Three polarized electrons on a sphere around a monopole

Three polarized electrons move on a continuous sphere of radius R = 8 bohr, pierced evenly by eight flux quanta (all Landau levels, no Zeeman term). In units of R and ħ²/mR², and with kinetic momenta π, H = Σ½πᵢ² + ΣV over three pairs, with V = 8/r along the chord r. E is the lowest level with L = 5.

Bounds are rounded outwards (lower ones down, upper ones up). Gaps come from the printed numbers.

Shells l = 4, 5, 6, 7, … have energies 2, 7, 13, 20, … This symmetry first occurs in the configuration (4)³, and has 1, 4, 5, 4, 1, 9, 3, … multiplets at kinetic energies 6, 11, 16, 17, 21, 22, 24, … So r ≤ 2 gives E ≥ 6 + 3 × 4 = 18.

In Legendre polynomials 1/r = ΣPₖ and r = 4/3 − (4/5)P₁ − (4/21)P₂ − (4/45)P₃ − (4/77)P₄ − … By exchange symmetry and angular momentum J, that state and the first of some other symmetries have these numbers of pairs.
pair | J | ⟨1/r⟩ = ⟨P₀⟩ + ⟨P₁⟩ + … | ⟨r⟩ | L = 5 | L = 4 | L = 6 | L = 7
(4)², antisymmetric | 1 | 1 − 19/25 + 119/275 − 49/275 + 7/143 + … = 228/425 | 3024/1615 | 13/15 | 11/30 | 0 | 0
(4)², antisymmetric | 3 | 1 − 14/25 + 334/3025 + 191/3025 − 73/1573 + … ≈ 0.57654 | 1.7568 | 14/55 | 686/495 | 4/11 | 85/99
(4)², antisymmetric | 5 | 1 − 1/5 − 133/605 + 49/605 + 581/20449 + … ≈ 0.67882 | 1.5269 | 10/13 | 5/18 | 25/13 | 64/117
(4)², antisymmetric | 7 | 1 + 8/25 − 392/3025 − 392/3025 − 784/20449 + … ≈ 1.0171 | 1.1157 | 476/429 | 32/33 | 102/143 | 228/143
For L = 5, first order is 6 + 8 × (0.4649 + 0.1468 + 0.5222 + 1.1285), so E ≤ 24.100. Bazley's V ≥ Π(ΠV⁻¹Π)⁻¹Π, with Π projecting on this configuration, puts 1/⟨r⟩ for ⟨1/r⟩, giving 6 + 8 × (0.4629 + 0.1449 + 0.5038 + 0.9945) ≈ 22.849, but the untouched levels start at 11, so only that much is proved.

Projecting V + c on all products under a kinetic cut leaves the others above cut − 3c. For example 1/(V + 10.6) ≈ 0.0579 − 0.0163P₁ − 0.00937P₂ − 0.00605P₃ − … Against Rayleigh–Ritz there, relative to the Coulomb shift 17.0:
cut | multiplets | c | lower | upper | gap | time
16 | 5 | 0 | 16.000 | 23.218 | 42% | 40 ms
22 | 15 | 0 | 22.000 | 23.024 | 6.0% | 50 ms
29 | 37 | 1.9 | 23.0000 | 23.0084 | 0.049% | 0.17 s
40 | 75 | 5.6 | 23.0024 | 23.0063 | 0.023% | 0.43 s
55 | 161 | 10.6 | 23.0035 | 23.0053 | 0.011% | 2.2 s
At the last cut c = 0 would give 23.0027. Altogether 23.0035 ≤ E ≤ 23.0053. In the trial state's main configurations, the projected (and trial) state has weight 0.872 (0.871) in (4)³, 0.112 (0.113) in (4)²(5), 0.012 (0.012) in (4)(5)² and 0.003 (0.003) in (4)²(6), and its pairs average P₁ ≈ −0.291 (−0.291), P₂ ≈ −0.006 (−0.006) and P₃ ≈ −0.069 (−0.069).

The same method encloses those other symmetries' lowest levels.
symmetry | first in | first order | lowest level | against E
L = 4 | (4)³ | 6 + 8 × (0.1967 + 0.7990 + 0.1886 + 0.9863) ≈ 23.365 | [22.3859, 22.3882] | 0.6153 to 0.6194 below
L = 6 | (4)³ | 6 + 8 × (0.2097 + 1.3054 + 0.7255) ≈ 23.925 | [22.8751, 22.8765] | 0.1270 to 0.1302 below
L = 7 | (4)³ | 6 + 8 × (0.4950 + 0.3713 + 1.6217) ≈ 25.904 | [24.2967, 24.3008] | 1.2914 to 1.2973 above